Lowest level of a hexomino with free and attractive walls

· · A · ·
B C D E F

In the union of these 6 unit squares, a particle has the energy ∫|∇ψ|² + ∮αψ², so that ∂ψ/∂n + αψ = 0 on the boundary. Here α = −0.5 along the top of EF and the right of F; and α = 0 (free, or Neumann) on every other wall. Bound the lowest eigenvalue λ, in the continuum. How does λ respond to a change of one wall?

Bounds are rounded outwards (lower ones down, upper ones up). Gaps come from the printed bounds.

A constant ψ gives λ ≤ (−0.5×3)/6 = −1/4. Along a straight run of squares, the energy per unit probability is at least the lowest level of an interval with the same length and end coefficients.

direction | runs | length | α at the ends | level ≥
along x | A | 1 | 0, 0 | 0
along x | BCDEF | 5 | −0.5, 0 | −0.2565
along y | AD | 2 | 0, 0 | 0
along y | B, C | 1 | 0, 0 | 0
along y | E, F | 1 | −0.5, 0 | −0.5956

No square's two runs are cheaper than E's, so slicing gives λ ≥ −0.8521.

From above, try a piecewise bilinear ψ with these corner values:

 ·  ·  2  2  ·  ·
 1  1  2  4 11 19
 1  1  2  4  8 14

Summed over A to F, ∫|∇ψ|² = (16 + 0 + 6 + 24 + 204 + 394)/6 = 322/3 and ∫ψ² = (232 + 36 + 84 + 336 + 1740 + 6280)/36 = 2177/9. The integral of ψ² is 565 where α = −0.5. So λ ≤ −3153/4354 ≤ −0.7241.

Hersch's method gives each shared edge its own number p, and adds p∫ψ² over that edge to the energy on one side and −p∫ψ² on the other, which changes nothing in total. Each square then separates into intervals with these Robin coefficients at their ends (α at walls), and λ is at least the lowest square's level. The table gives each interval's two coefficients and its ground state, with rounded constants and coordinates measured within the square, and adds up the exact levels, each rounded down.

square | x ends: ground state | y ends: ground state | level ≥
A | (0, 0): 1 | (−0.62, 0): cosh(0.879(1−y)) | −0.7719
B | (0, −0.62): cosh(0.879x) | (0, 0): 1 | −0.7719
C | (0.62, −0.83): cosh(0.881x + 0.87) | (0, 0): 1 | −0.7764
D | (0.83, −1.09): cosh(1.13x + 0.95) | (0, 0.62): cos(0.715y) | −1.2662 + 0.5106 = −0.7556
E | (1.09, −0.62): sinh(0.422x + 0.41) | (0, −0.5): cosh(0.772y) | −0.1783 − 0.5956 = −0.7739
F | (0.62, −0.5): sinh(0.428x + 0.85) | (0, −0.5): cosh(0.772y) | −0.1828 − 0.5956 = −0.7784

Hence λ ≥ −0.7784, set by F. Subdividing tightens this. Each row below uses the optimal p on its grid for the lower bound, and Rayleigh–Ritz with piecewise biquadratic functions for the upper one. Graded parts grow as 1:3:5:… from both ends.

parts per side | numbers p | functions | lower | upper | gap/(−upper) | time
1 | 5 | 39 | −0.7765 | −0.7640 | 1.6% | 7 ms
2 equal | 34 | 125 | −0.7713 | −0.7658 | 0.72% | 10 ms
4 graded | 164 | 441 | −0.7683 | −0.7667 | 0.21% | 20 ms
8 graded | 712 | 1649 | −0.76733 | −0.76692 | 0.053% | 60 ms
16 graded | 2960 | 6369 | −0.76706 | −0.76695 | 0.014% | 0.3 s

With a single wall changed, the same two methods give these enclosures of λ, for seven of the eight walls.

wall | α | lower | upper
right of F | −0.5 → 0 | −0.3434 | −0.3431
top of EF | −0.5 → 0 | −0.2362 | −0.2361
top of BC | 0 → ∞ | −0.7549 | −0.7538
bottom of BCDEF | 0 → ∞ | 0.8426 | 0.8432
right of A | 0 → ∞ | −0.7213 | −0.7155
left of B | 0 → ∞ | −0.7660 | −0.7657
top of A | 0 → ∞ | −0.7550 | −0.7547